Zero-energy scattering off a soft barrier

(a) In three dimensions H = −∇² + V (ħ²/2m = 1), with V = 12/r + 12 for r < 1 and V = 0 beyond. The regular zero-energy solution with ℓ = 1 has the radial part r(1 − a/r³) outside. Enclose a.
(b) The regular zero-energy solution with ℓ = 2 has the radial part r²(1 − a/r⁵) outside. The rest is as in (a).

Bounds are rounded outwards (lower ones down, upper ones up). Gaps and percentages come from the rounded numbers as printed.

(a) Write that part as rf. Then f + Kf = 1, where K takes each rⁿ in Vf to ((n + 5)/3 − rⁿ⁺²)/((n + 2)(n + 5)). K is positive for the product (f, g) = (1/3)∫Vfg r⁴dr, and a = (1, (1 + K)⁻¹1). The Born terms are mₖ = (1, Kᵏ1).

m₀ = (1, 1) = 1 + 4/5 = 9/5. As K ≥ 0, a ≤ 9/5 = 1.8.

K1 = 6 − 3r − 6r²/5, so m₁ = (1, K1) = 6 + 12/5 − 14/5 − 24/35 = 172/35. Schwinger's a ≥ 2(1, g) − (g, (1 + K)g) with constant g gives a ≥ m₀²/(m₀ + m₁) = (9/5)²/(47/7) = 567/1175 > 0.4825.

m₂ = (K1, K1) = 36 − 138/5 + 36/35 + 108/25 + 16/25 = 2518/175. The same step on m₀ − a = (1, K(1 + K)⁻¹1) gives a ≤ m₀ − m₁²/(m₁ + m₂) = 9/5 − (172/35)²/(3378/175) = 32447/59115 < 0.5489.

K²1 = 116/5 − 18r − 18r²/5 + 14r³/5 + 18r⁴/35, so m₃ = (K1, K²1) = 696/5 − 768/25 − 2884/25 + 768/25 + 4218/175 − 1376/525 − 276/125 − 432/1925 = 1238434/28875. With g spanned by 1 and K1, the matrix of 1 + K is M = [[47/7, 3378/175], [3378/175, 236272/4125]], and b = (m₀, m₁) gives a ≥ b·M⁻¹b = 567/1175 + (−10714/41125)²/(12108268/6785625) > 0.5205.

So 0.5205 ≤ a ≤ 0.5489, a gap of 5.4% of a itself. Numerically (uncertified) a ≈ 0.52230. On the same scale the lower bounds 0.4825 and 0.5205 miss it by 7.6% and 0.34%, and the upper bounds 1.8000 and 0.5489 by 245% and 5.1%. The partial sums of the Born series Σ(−1)ᵏmₖ are 1.80, −3.11, 11.3 and −31.6, and it diverges, since its terms have begun to grow.

(b) Write that part as r²f. Then f + Kf = 1, where K takes each rⁿ in Vf to ((n + 7)/5 − rⁿ⁺²)/((n + 2)(n + 7)). K is positive for the product (f, g) = (1/5)∫Vfg r⁶dr, and a = (1, (1 + K)⁻¹1).

m₀ = (1, 1) = 2/5 + 12/35 = 26/35. As K ≥ 0, a ≤ 26/35 < 0.7429.

K1 = 18/5 − 2r − 6r²/7, so m₁ = (1, K1) = 36/25 + 96/175 − 6/7 − 8/35 = 158/175. Schwinger's a ≥ 2(1, g) − (g, (1 + K)g) with constant g gives a ≥ m₀²/(m₀ + m₁) = (26/35)²/(288/175) = 169/504 > 0.3353.

m₂ = (K1, K1) = 648/125 − 432/875 − 174/35 + 176/525 + 1224/1225 + 432/2695 = 5006/4125. The same step on m₀ − a = (1, K(1 + K)⁻¹1) gives a ≤ m₀ − m₁²/(m₁ + m₂) = 26/35 − (158/175)²/(61112/28875) = 5465/15278 < 0.3578.

K²1 = 194/25 − 36r/5 − 48r²/35 + 10r³/7 + 2r⁴/7, so m₃ = (K1, K²1) = 6984/625 − 20256/4375 − 2028/175 + 3936/875 + 19704/6125 − 288/539 − 20/49 − 144/3185 = 7372472/4379375. With g spanned by 1 and K1, the matrix of 1 + K is M = [[288/175, 61112/28875], [61112/28875, 38061526/13138125]], and b = (m₀, m₁) gives a ≥ b·M⁻¹b = 169/504 + (−1091/20790)²/(27351472/156080925) > 0.3510.

So 0.3510 ≤ a ≤ 0.3578, a gap of 1.9% of a itself. Numerically (uncertified) a ≈ 0.35141. On the same scale the lower bounds 0.3353 and 0.3510 miss it by 4.6% and 0.12%, and the upper bounds 0.7429 and 0.3578 by 111% and 1.8%. The partial sums of the Born series Σ(−1)ᵏmₖ are 0.743, −0.160, 1.05 and −0.630, and it diverges, since its terms have begun to grow.